Proving Temple's hypothesis for ¹A₁, ³A₁ and ³B₂ in LiHe₂H⁶⁺ (triangle with a long tail, R = 1.25 bohr)

Two electrons move in the continuum around fixed nuclei: He(1), He(2) and Li form an equilateral triangle of side R, and H is a distance 2R beyond Li, on the line from the triangle's centre, where R = 1.25. In atomic units Ĥ = h₁ + h₂ + 1/r₁₂, with h = −∇²/2 − 2/r_He(1) − 2/r_He(2) − 3/r_Li − 1/r_H. Energies omit the nuclear repulsion, 4/1.25 + 2·6/1.25 + 3/2.5 + 2·2/3.637 ≈ 15.100. The point group is C2v, with He(1) at (0, 0.63, −0.85), He(2) at (0, −0.63, −0.85), Li at (0, 0, 0.23) and H at (0, 0, 2.73). In each of the sectors ¹A₁ (totally symmetric), ³A₁ and ³B₂ (transforming like y), the levels are E₀ ≤ E₁ ≤ …, with each multiplet counted once. How much repulsion must a bound on E₁ keep for Temple's inequality to bound E₀?

Bounds are rounded outwards (lower ones and ρ down, upper ones up). Gaps and widths come from the printed numbers, and the gaps are rounded up.

For a normalized ψ of K symmetrized correlated Gaussians, λ = ⟨Ĥ⟩ is an upper bound and r = (Ĥ − λ)ψ is the residual. If λ < ρ ≤ E₁, then (Ĥ − E₀)(Ĥ − ρ) ≥ 0, which gives Temple's E₀ ≥ λ − ‖r‖²/(ρ − λ). Even with half its kinetic energy, h is certified to stay above −14.3. So with T the electrons' kinetic energy and any s > 0, Ĥ + c ≥ (T + s)/2 for c = 28.6 + s/2. Dividing the product by Ĥ + c discounts the residual's short wavelengths, and gives the weighted bound E₀ ≥ λ − μ(ρ + c)/(ρ − λ) for a certified μ ≥ 2⟨r|(T + s)⁻¹|r⟩. Both norms are rounded up far enough to cover the rounding of λ.

The states of h below −1.37 are counted by the eigenvalues above 1 of its Birman–Schwinger kernel. Expanding that in 2024 Sturmians, with a bound on the rest, shows that eigenvalue number 33 is at most 0.982, so there are only 32: 14×a₁ + 8×b₂ + 7×b₁ + 3×a₂. Gaussian orbitals |i⟩ approximate those, and 4×a₁ + b₂ + 2×b₁ + a₂ more, marked °, allow for correlation. Bounds on their residuals prove h ≥ Σ eᵢ|i⟩⟨i| − 1.37(1 − P), where P projects on all 40. These are the main ones used below, with their radius about the centre of charge, their mean inverse distance from each kind of centre (which shows where they sit) and their e:

orbital | √⟨r²⟩ | ⟨1/r_He(1)⟩ | ⟨1/r_Li⟩ | ⟨1/r_H⟩ | e
1a₁ | 0.641 | 0.95 | 2.73 | 0.37 | −8.291
2a₁ | 1.11 | 1.45 | 1.33 | 0.31 | −6.217
1b₂ | 1.22 | 1.51 | 0.85 | 0.29 | −5.400
3a₁ | 1.7 | 0.58 | 0.91 | 0.49 | −3.610
2b₂ | 1.4 | 0.80 | 0.91 | 0.37 | −3.372
4a₁ | 1.7 | 0.79 | 0.81 | 0.31 | −3.192
5a₁ | 2.3 | 0.57 | 0.57 | 0.59 | −2.927
3b₂ | 2.4 | 0.60 | 0.53 | 0.26 | −2.537
7a₁ | 2.7 | 0.42 | 0.57 | 0.90 | −2.379
4b₂ | 2.6 | 0.46 | 0.49 | 0.49 | −2.070
8a₁ | 2.6 | 0.48 | 0.49 | 0.36 | −2.021
5b₂ | 2.9 | 0.47 | 0.47 | 0.26 | −1.869
11a₁ | 3.5 | 0.41 | 0.41 | 0.32 | −1.738
9b₂° | 2.0 | 1.02 | 1.17 | 0.32 | −0.935

Without repulsion a configuration has its bare energy, the sum of its e. A state with an electron outside P is only known to lie above −8.291 − 1.37 = −9.661, a ceiling on every bound from these orbitals. Bazley's projection restores part of the repulsion: by Cauchy–Schwarz, 1/r₁₂ is at least the operator that is (Q r₁₂ Q)⁻¹ on a set Q of configurations and 0 elsewhere, so that replacement lowers every level. A bound is set either by an eigenvalue of the matrix inside Q or by something left outside. Q starts from the lowest two configurations. Each later step adds the lowest one outside if that holds the bound down, and otherwise the one that gains most at that step. The first few give a certificate: with their bare energies D on a diagonal and a rounded matrix M ≥ Q r₁₂ Q, completing squares in D + M⁻¹ − x leaves as many negative ones as there are eigenvalues below x. That is done with the exact M⁻¹ and shown rounded, without terms under 0.0005, and rounding M and x can leave it a little below the table's row for the same configurations. The conclusions use each table's last row, and not these short certificates. Each table also shows how far below λ the two bounds on E₀ fall with that ρ, rounded up.

¹A₁ has 18·19/2 (a₁⊗a₁) + 9·10/2 (b₂⊗b₂) + 9·10/2 (b₁⊗b₁) + 4·5/2 (a₂⊗a₂) = 271 configurations. With K = 256 (100 s), λ = −15.0612959, ‖r‖² = 0.319, s = 5, c = 31.1 and μ = 4.52×10⁻⁶.

added to Q | its bare energy | ρ set by | ρ | ρ − λ | Temple gap | weighted gap
nothing |  | 1a₁ 2a₁ | −14.508 | 0.5532959 | 0.577 | 0.0001356
(1a₁)² | −8.291 − 8.291 = −16.582 | 1a₁ 2a₁ | −14.508 | 0.5532959 | 0.577 | 0.0001356
1a₁ 2a₁ | −8.291 − 6.217 = −14.508 | Q's matrix | −13.475 | 1.5862959 | 0.202 | 0.0000503
1a₁ 5a₁ | −8.291 − 2.927 = −11.218 | Q's matrix | −13.456 | 1.6052959 | 0.199 | 0.0000497
1a₁ 4a₁ | −8.291 − 3.192 = −11.483 | Q's matrix | −13.438 | 1.6232959 | 0.197 | 0.0000492
(1b₂)² | −5.400 − 5.400 = −10.800 | Q's matrix | −13.428 | 1.6332959 | 0.196 | 0.0000490
1a₁ 11a₁ | −8.291 − 1.738 = −10.029 | Q's matrix | −13.421 | 1.6402959 | 0.195 | 0.0000488
all 271 |  | Q's matrix | −13.302 | 1.7592959 | 0.182 | 0.0000458

Dropping the repulsion already gives ρ > λ. For the first three, with x = −13.458:

rows of M | rows of M⁻¹, to four decimals | diagonal of D + M⁻¹ − x
0.811  −0.215  0.007 | 1.3040  0.2683  0.0222 | −1.8200
−0.215  1.063  −0.218 | 0.2683  1.0152  0.0987 | −0.0348
0.007  −0.218  2.224 | 0.0222  0.0987  0.4592 | 2.6992

The quadratic form is about 2.699(v₃ + 0.008v₁ + 0.037v₂)² − 1.820(v₁ − 0.147v₂)² + 0.0009v₂². Outside Q nothing is below (2a₁)² at −12.434, so E₁ ≥ −13.458, against the table's −13.456.

³A₁ has 18·17/2 (a₁⊗a₁) + 9·8/2 (b₂⊗b₂) + 9·8/2 (b₁⊗b₁) + 4·3/2 (a₂⊗a₂) = 231 configurations. With K = 256 (110 s), λ = −13.6802115, ‖r‖² = 0.308, s = 5, c = 31.1 and μ = 4.48×10⁻⁶.

added to Q | its bare energy | ρ set by | ρ | ρ − λ | Temple gap | weighted gap
nothing |  | 1a₁ 3a₁ | −11.901 | 1.7792115 | 0.174 | 0.0000484
1a₁ 2a₁ | −8.291 − 6.217 = −14.508 | 1a₁ 3a₁ | −11.901 | 1.7792115 | 0.174 | 0.0000484
1a₁ 3a₁ | −8.291 − 3.610 = −11.901 | 1a₁ 4a₁ | −11.483 | 2.1972115 | 0.141 | 0.0000400
1a₁ 4a₁ | −8.291 − 3.192 = −11.483 | Q's matrix | −11.299 | 2.3812115 | 0.130 | 0.0000373
1a₁ 7a₁ | −8.291 − 2.379 = −10.670 | Q's matrix | −11.285 | 2.3952115 | 0.129 | 0.0000371
2a₁ 3a₁ | −6.217 − 3.610 = −9.827 | Q's matrix | −11.280 | 2.4002115 | 0.129 | 0.0000370
1a₁ 8a₁ | −8.291 − 2.021 = −10.312 | Q's matrix | −11.276 | 2.4042115 | 0.129 | 0.0000370
all 231 |  | Q's matrix | −11.239 | 2.4412115 | 0.127 | 0.0000365

Dropping the repulsion already gives ρ > λ. For the first three, with x = −11.3:

rows of M | rows of M⁻¹, to four decimals | diagonal of D + M⁻¹ − x
1.347  −0.056  −0.135 | 0.7493  0.0246  0.0587 | −2.4587
−0.056  1.663  0.018 | 0.0246  0.6022  −0.0044 | 0.0012
−0.135  0.018  1.716 | 0.0587  −0.0044  0.5874 | 0.4044

The quadratic form is about −2.459(v₁ − 0.010v₂ − 0.024v₃)² + 0.406(v₃ − 0.009v₂)² + 0.0014v₂². Outside Q nothing is below 1a₁ 5a₁ at −11.218, so E₁ ≥ −11.3, against the table's −11.299.

³B₂ has 18·9 (a₁⊗b₂) + 9·4 (b₁⊗a₂) = 198 configurations. With K = 256 (110 s), λ = −12.8845718, ‖r‖² = 0.327, s = 5, c = 31.1 and μ = 7.56×10⁻⁶.

added to Q | its bare energy | ρ set by | ρ | ρ − λ | Temple gap | weighted gap
nothing |  | 1a₁ 2b₂ | −11.663 | 1.2215718 | 0.268 | 0.0001203
1a₁ 1b₂ | −8.291 − 5.400 = −13.691 | 1a₁ 2b₂ | −11.663 | 1.2215718 | 0.268 | 0.0001203
1a₁ 2b₂ | −8.291 − 3.372 = −11.663 | 2a₁ 1b₂ | −11.617 | 1.2675718 | 0.258 | 0.0001162
2a₁ 1b₂ | −6.217 − 5.400 = −11.617 | Q's matrix | −10.999 | 1.8855718 | 0.174 | 0.0000806
1a₁ 5b₂ | −8.291 − 1.869 = −10.160 | Q's matrix | −10.989 | 1.8955718 | 0.173 | 0.0000803
1a₁ 9b₂° | −8.291 − 0.935 = −9.226 | Q's matrix | −10.981 | 1.9035718 | 0.172 | 0.0000800
1a₁ 4b₂ | −8.291 − 2.070 = −10.361 | Q's matrix | −10.978 | 1.9065718 | 0.172 | 0.0000798
all 198 |  | Q's matrix | −10.951 | 1.9335718 | 0.170 | 0.0000788

Dropping the repulsion already gives ρ > λ. For the first three, with x = −11:

rows of M | rows of M⁻¹, to four decimals | diagonal of D + M⁻¹ − x
1.384  −0.064  −0.011 | 0.7240  0.0313  0.0068 | −1.9670
−0.064  1.491  −0.058 | 0.0313  0.6731  0.0272 | 0.0101
−0.011  −0.058  1.446 | 0.0068  0.0272  0.6927 | 0.0757

The quadratic form is about −1.967(v₁ − 0.016v₂ − 0.003v₃)² + 0.0757(v₃ + 0.361v₂)² + 0.0007v₂². Outside Q nothing is below 1a₁ 3b₂ at −10.828, so E₁ ≥ −11, against the table's −10.999.

Below, E₀ is enclosed by λ and the smallest gap. Separate Ritz calculations bound E₁ from above. The width of E₀'s enclosure is given relative to the ionization energy (the ion's ground energy, from a separate trial function, less this level's upper bound: −8.287 + 15.061 = 6.774 for ¹A₁, −8.287 + 13.680 = 5.393 for ³A₁, −8.287 + 12.884 = 4.597 for ³B₂).

sector | leading configurations of E₀ → E₁ (uncertified) | E₀ | width | E₁ | E₁ − E₀
¹A₁ | (1a₁)² (94%) → 1a₁ 2a₁ (93%) | [−15.0613417, −15.0612959] | 0.00068% | [−13.302, −13.191] | [1.759, 1.871]
³A₁ | 1a₁ 2a₁ (over 99%) → 1a₁ 3a₁ (97%) | [−13.6802480, −13.6802115] | 0.00068% | [−11.239, −11.222] | [2.441, 2.459]
³B₂ | 1a₁ 1b₂ (over 99%) → 1a₁ 2b₂ (81%) | [−12.8846506, −12.8845718] | 0.0017% | [−10.951, −10.913] | [1.933, 1.972]

The second Ritz value of ψ's Gaussians, −11.207 in ³A₁ and −10.897 in ³B₂, is above E₁ and would be a false ρ. The lowest triplet is ³A₁, as the same methods give ³B₂ ≥ −12.8846506, ³B₁ ≥ −11.700 and ³A₂ ≥ −10.450.